BC¹⁰⁺ at a bond length of 0.8: a moment bootstrap for the energy, and which identities to add

An electron moves around two fixed nuclei on the z axis: A, of charge 6, at z = −0.4, and B, of charge 5, at z = 0.4. Its distances are a from A and b from B. E is the ground-state energy. In atomic units, without the constant Coulomb energy between A and B,
  H = −∇²/2 + V, with V = −6/a − 5/b.
A large variational calculation gives E ≈ −24.4869 (computed), and the continuum starts at 0. The task is to prove a lower bound without a basis set.

The configurations are |a − b| ≤ 0.8 ≤ a + b. Let c = (a² + b² − 0.64)/(2ab), the cosine of the angle between the directions to A and B. The lowest state is unique and has no nodes, so it is a function of a and b. With Δ = ∇²,
  |∇a|² = 1, |∇b|² = 1, ∇a·∇b = c, Δa = 2/a, Δb = 2/b.

Let ψ be the lowest state, ⟨X⟩ the mean of X with weight |ψ|², and g = ∇ ln ψ. For any function f, ⟨f(H − E)⟩ = 0, which after integrating by parts reads
  ⟨f|g|²/2 + f(V − E) − Δf/4⟩ = 0.
For any vector field Y, integrating by parts gives
  ⟨Y·g + div Y/2⟩ = 0,
where div(h∇v) = ∇h·∇v + hΔv. Here Y and ∇f must stay bounded near the charges, have no jumps, and grow at most like a power, so that no boundary term is left. The bootstrap keeps a few of these identities, forgets that they come from a wave function, and allows any probability distribution of the configuration and of g that satisfies them. The bound is the lowest energy of any allowed distribution. An identity that this distribution already satisfies can't improve it alone. One that it violates may not either, if other distributions tie with it. To prove a bound, add the identities with multipliers, so that f and Y become sums. Completing the square in g gives
  ⟨f(V − E) − Δf/4 + div Y/2 − |Y|²/(2f)⟩ ≤ 0, provided that f ≥ 0.
So if the function in these brackets is nowhere negative with E₀ in place of E, then (E − E₀)⟨f⟩ ≥ 0, and E ≥ E₀. “Proved” means that this was verified rigorously for all configurations by Bernstein subdivision. Proved bounds are rounded down, and the gaps and their percentages come from the bounds and E as printed. Limits are for ε → 0⁺, and a vanishing probability can still add to a mean that is large there. The distributions are rounded, so they meet even the kept identities only to within about 3% of their terms.

Each round scans a list of 30 simple identities for single additions, taking each f with its matching Y. It also looks for groups, by adding all the identities up to some degree and, if they gain, dropping the least useful in turn. It sets aside additions that gain too little, are numerically doubtful, or would bring more than 6 new identities or 17 in all. Of the rest it keeps the one with the largest estimate of ln(old gap/new gap)/(n + 1), even if another has a better bound. Here n is the number of identities added, and the gap is to the computed E. Any other additions shown are picked afterwards, and only if their bounds are worse and don't nearly tie. The tests on the distributions also come afterwards, and play no part in the choice.

Start with (1), (2) and (3):
  (1) f = 1: ⟨|g|²⟩/2 − 6⟨1/a⟩ − 5⟨1/b⟩ − E = 0.
  (2) Y = ∇a: ⟨∇a·g⟩ + ⟨1/a⟩ = 0.
  (3) Y = ∇b: ⟨∇b·g⟩ + ⟨1/b⟩ = 0.
With f = 1 and Y = 6∇a + 5∇b, E ≥ −61 is proved, which leaves a gap of 37 to the computed E.
The allowed distribution with the lowest energy is about this one (computed), which no wave function has:
  probability 1 at a = 0.2, b = 1 (on the axis, on the side of A), with g = −6∇a − 5∇b
  probability 10ε at a = 0.8 + ε, b = ε (at B), with g = −6∇a − 5∇b
  probability 6ε at a = ε, b = 0.8 + ε (at A), with g = −6∇a − 5∇b

Round 1. Some of the candidate identities, tested on this distribution with E = −61:
  (4) f = b²: ⟨b²|g|²⟩/2 − 3/2 − 6⟨b²/a⟩ − 5⟨b⟩ − E⟨b²⟩ = 0.
    Here the left side is 60.5 − 1.5 − 53.0 − 5.0 + 61.0 ≈ 62.0.
  (5) Y = b²∇a: ⟨b²∇a·g⟩ + ⟨b²/a⟩ + ⟨bc⟩ = 0.
    Here the left side is −11.0 + 8.8 + 1.0 ≈ −1.2.
  (6) Y = b²∇b: ⟨b²∇b·g⟩ + 2⟨b⟩ = 0.
    Here the left side is −11.0 + 2.0 ≈ −9.0.
  (7) f = a³: ⟨a³|g|²⟩/2 − 3⟨a⟩ − 5⟨a³/b⟩ − 6⟨a²⟩ − E⟨a³⟩ = 0.
    Here the left side is 0.5 − 0.6 − 25.6 − 0.2 + 0.5 ≈ −25.4.
  (8) Y = a³∇a: ⟨a³∇a·g⟩ + 5⟨a²⟩/2 = 0.
    Here the left side is −0.088 + 0.100 ≈ 0.012.
  (9) Y = a³∇b: ⟨a³∇b·g⟩ + ⟨a³/b⟩ + 3⟨a²c⟩/2 = 0.
    Here the left side is −0.09 + 5.13 + 0.06 ≈ 5.10.
  (10) f = b: ⟨b|g|²⟩/2 − ⟨1/b⟩/2 − 5 − 6⟨b/a⟩ − E⟨b⟩ = 0.
    Here the left side is 60.5 − 5.5 − 5.0 − 58.8 + 61.0 ≈ 52.2.
  (11) Y = b∇a: ⟨b∇a·g⟩ + ⟨b/a⟩ + ⟨c⟩/2 = 0.
    Here the left side is −11.0 + 9.8 + 0.5 ≈ −0.7.
  (12) Y = b∇b: ⟨b∇b·g⟩ + 3/2 = 0.
    Here the left side is −11.0 + 1.5 ≈ −9.5.
  (13) f = a: ⟨a|g|²⟩/2 − ⟨1/a⟩/2 − 6 − 5⟨a/b⟩ − E⟨a⟩ = 0.
    Here the left side is 12.1 − 5.5 − 6.0 − 41.0 + 12.2 ≈ −28.2.
  (14) Y = a∇a: ⟨a∇a·g⟩ + 3/2 = 0.
    Here the left side is −2.20 + 1.50 ≈ −0.70.
  (15) Y = a∇b: ⟨a∇b·g⟩ + ⟨a/b⟩ + ⟨c⟩/2 = 0.
    Here the left side is −2.20 + 8.20 + 0.50 ≈ 6.50.
Adding identities to those kept so far would give (computed):
  (4), (5) and (6): E ≥ −27
  (7), (8) and (9): E ≥ −26
  (10), (11) and (12): E ≥ −27
  (13), (14) and (15): E ≥ −28
Keep (7), (8) and (9). Leaving one of them out would give, for example (computed):
  (7) and (8) alone: no gain (meaning under about 1% of what is left to gain)
With f = 1 + 3.18a³ and Y = (6.03 − 4a³)∇a + (0.36 + 27a³)∇b, E ≥ −26.29 is proved, which leaves a gap of 1.8.
The allowed distribution with the lowest energy is about this one (computed), which no wave function has:
  probability 0.58 at a = 0.168, b = 0.968 (on the axis, on the side of A), with g = −5.92∇a − 0.48∇b
  probability 0.28 at a = 0.27, b = 0.53 (between A and B, on the side of A), with g = −5.6∇a − 0.84∇b
  probability 0.14 at a = 0.71, b = 0.09 (between A and B, on the side of B), with g = −2.15∇a − 4.69∇b
  probability 0.049ε³ at a = 1/ε, b = 1/ε + 0.8 (far away, on the axis, on the side of A), with g = 1.3∇a − 8.49∇b

Round 2. Some of the candidate identities, tested on this distribution with E = −26.29:
  (16) f = ab: ⟨ab|g|²⟩/2 − ⟨a/b⟩/2 − ⟨b/a⟩/2 − 5⟨a⟩ − 6⟨b⟩ − ⟨c⟩/2 − E⟨ab⟩ = 0.
    Here the left side is 2.41 − 0.67 − 1.95 − 1.36 − 4.33 − 0.08 + 3.77 ≈ −2.21.
  (17) Y = ab∇a: ⟨ab∇a·g⟩ + 3⟨b⟩/2 + ⟨ac⟩/2 = 0.
    Here the left side is −0.77 + 1.08 − 0.04 ≈ 0.27.
  (18) Y = ab∇b: ⟨ab∇b·g⟩ + 3⟨a⟩/2 + ⟨bc⟩/2 = 0.
    Here the left side is −0.436 + 0.409 + 0.200 ≈ 0.173.
  (10) as above.
    Here the left side is 13.2 − 1.3 − 5.0 − 23.5 + 19.0 ≈ 2.4.
  (19) Y = a²∇b: ⟨a²∇b·g⟩ + ⟨a²/b⟩ + ⟨ac⟩ = 0.
    Here the left side is −0.187 + 0.840 − 0.078 ≈ 0.575.
  (11) as above.
    Here the left side is −4.27 + 3.91 + 0.08 ≈ −0.28.
  (15) as above.
    Here the left side is −0.52 + 1.35 + 0.08 ≈ 0.91.
  (5) as above.
    Here the left side is −3.85 + 3.53 + 0.40 ≈ 0.08.
Adding identities to those kept so far would give (computed):
  (16), (17) and (18): E ≥ −26.03
  (19): E ≥ −25.71
  (11): E ≥ −26.15
  (10) and (15): E ≥ −25.13
  (5): no gain
Keep (10) and (15). Leaving one of them out would give, for example (computed):
  (10) alone: E ≥ −26.09
  (15) alone: E ≥ −25.82
With f = 1 + 0.21b + 1.79a³ and Y = (7.01 − 4a³)∇a + (0.08 + 2.5a + 15a³)∇b, E ≥ −25.15 is proved, which leaves a gap of 0.66.
The allowed distribution with the lowest energy is about this one (computed), which no wave function has:
  probability 0.754 at a = 0.28, b = 0.84 (on the side of A), with g = −5.69∇a − 0.91∇b
  probability 0.15 at a = 0.23, b = 0.57 (between A and B, on the side of A), with g = −6.1∇a − 0.73∇b
  probability 0.086 at a = 0.88, b = 0.41 (on the side of B), with g = −1.86∇a − 5.42∇b
  probability 0.01 at a = 0.775, b = 0.025 (between A and B, on the side of B), with g = −2.8∇a − 4.9∇b
  probability 2.2ε at a = ε, b = 0.8 + ε (at A), with g = −6∇a − 0.068∇b

Round 3. Some of the candidate identities, tested on this distribution with E = −25.15:
  (13) as above.
    Here the left side is 5.92 − 2.83 − 6.00 − 4.03 + 8.28 ≈ 1.34.
  (14) as above.
    Here the left side is −1.74 + 1.50 ≈ −0.24.
  (11) as above.
    Here the left side is −4.38 + 4.43 + 0.05 ≈ 0.10.
Adding identities to those kept so far would give (computed):
  (13) and (14): E ≥ −25.01
  (14): E ≥ −25.07
  (11): E ≥ −24.98
Keep (11). With f = 1 + 1.66b + 2.97a³ and Y = (5.97 + 10b − 0.2a³)∇a + (1.16 + 3a + 21a³)∇b, E ≥ −25 is proved, which leaves a gap of 0.51.
The allowed distribution with the lowest energy is about this one (computed), which no wave function has:
  probability 0.68 at a = 0.262, b = 0.712 (on the side of A), with g = −5.85∇a − ∇b
  probability 0.19 at a = 0.37, b = 1.17 (on the axis, on the side of A), with g = −5.71∇a − 1.1∇b
  probability 0.13 at a = 0.788, b = 0.157 (on the side of B), with g = −2.74∇a − 5.08∇b
  probability 2.2ε at a = ε, b = 0.8 + ε (at A), with g = −6∇a − 0.5∇b
  probability 0.0097ε³ at a = 1/ε, b = 1/ε + 0.8 (far away, on the axis, on the side of A), with g = 0.067∇a − 7.07∇b

Round 4. Some of the candidate identities, tested on this distribution with E = −25:
  (4) as above.
    Here the left side is 11.8 − 1.5 − 20.6 − 3.6 + 15.2 ≈ 1.3.
  (5) as above.
    Here the left side is −3.74 + 3.43 + 0.14 ≈ −0.17.
  (6) as above.
    Here the left side is −1.78 + 1.45 ≈ −0.33.
  (16) as above.
    Here the left side is 4.29 − 0.48 − 2.12 − 1.75 − 4.36 − 0.04 + 5.63 ≈ 1.17.
  (17) as above.
    Here the left side is −1.33 + 1.09 + 0.02 ≈ −0.22.
  (18) as above.
    Here the left side is −0.642 + 0.526 + 0.070 ≈ −0.046.
  (12) as above.
    Here the left side is −1.61 + 1.50 ≈ −0.11.
  (13) as above.
    Here the left side is 6.33 − 2.74 − 6.00 − 4.81 + 8.77 ≈ 1.55.
  (14) as above.
    Here the left side is −1.78 + 1.50 ≈ −0.28.
Adding identities to those kept so far would give (computed):
  (4), (5) and (6): E ≥ −24.94
  (16), (17) and (18): E ≥ −24.81
  (12): no gain
  (13) and (14): E ≥ −24.87
Keep (16), (17) and (18). Leaving one of them out would give, for example (computed):
  (16) and (18) alone: E ≥ −24.95
  (16) and (17) alone: E ≥ −24.83
With f = 1 + 3.62b − 3.1ab + 1.81a³ and Y = (3.74 + 23b − 20ab + 0.7a³)∇a + (2.846 + 2.3a − 2ab + 12a³)∇b, E ≥ −24.82 is proved, which leaves a gap of 0.33.
The allowed distribution with the lowest energy is about this one (computed), which no wave function has:
  probability 0.655 at a = 0.267, b = 0.874 (on the side of A), with g = −5.52∇a − 0.93∇b
  probability 0.21 at a = 0.19, b = 0.61 (between A and B, on the side of A), with g = −5.4∇a − 1.1∇b
  probability 0.12 at a = 0.806, b = 0.163 (on the side of B), with g = −2.45∇a − 5.03∇b
  probability 0.012 at a = 0.69, b = 0.11 (between A and B, on the side of B), with g = −2.83∇a − 4.68∇b
  probability 0.003 at a = 1.65, b = 1.76 (on the side of A), with g = 1.6∇a − 8.42∇b
  probability 1.4ε at a = ε, b = 0.8 + ε (at A), with g = −5.68∇a − 0.73∇b

Round 5. Some of the candidate identities, tested on this distribution with E = −24.82:
  (20) f = a²: ⟨a²|g|²⟩/2 − 3/2 − 5⟨a²/b⟩ − 6⟨a⟩ − E⟨a²⟩ = 0.
    Here the left side is 2.47 − 1.50 − 3.00 − 1.95 + 3.63 ≈ −0.35.
  (21) Y = a²∇a: ⟨a²∇a·g⟩ + 2⟨a⟩ = 0.
    Here the left side is −0.591 + 0.649 ≈ 0.058.
  (19) as above.
    Here the left side is −0.605 + 0.601 + 0.043 ≈ 0.039.
  (13) as above.
    Here the left side is 5.30 − 2.56 − 6.00 − 4.68 + 8.06 ≈ 0.12.
  (14) as above.
    Here the left side is −1.52 + 1.50 ≈ −0.02.
Adding identities to those kept so far would give (computed):
  (13) and (14): E ≥ −24.78
  (13), (19), (20) and (21): E ≥ −24.69
Keep (13), (19), (20) and (21). Leaving one of them out would give, for example (computed):
  (19), (20) and (21) alone: E ≥ −24.77
  (13), (19) and (20) alone: E ≥ −24.72
  (13), (20) and (21) alone: E ≥ −24.72
With f = 1 + 0.9a + 0.913b − 3.7a² − 0.75ab + 3.938a³ and Y = (5.768 + 6b − 14a² − 4ab + 12.4a³)∇a + (0.81 + 3.2a − 3a² − 2ab + 11.63a³)∇b, E ≥ −24.7 is proved, which leaves a gap of 0.21.
One more round was tried, but did not end in a better proved bound.

With 16 identities, the gap is 0.58% of the first one, and 0.87% of the binding energy.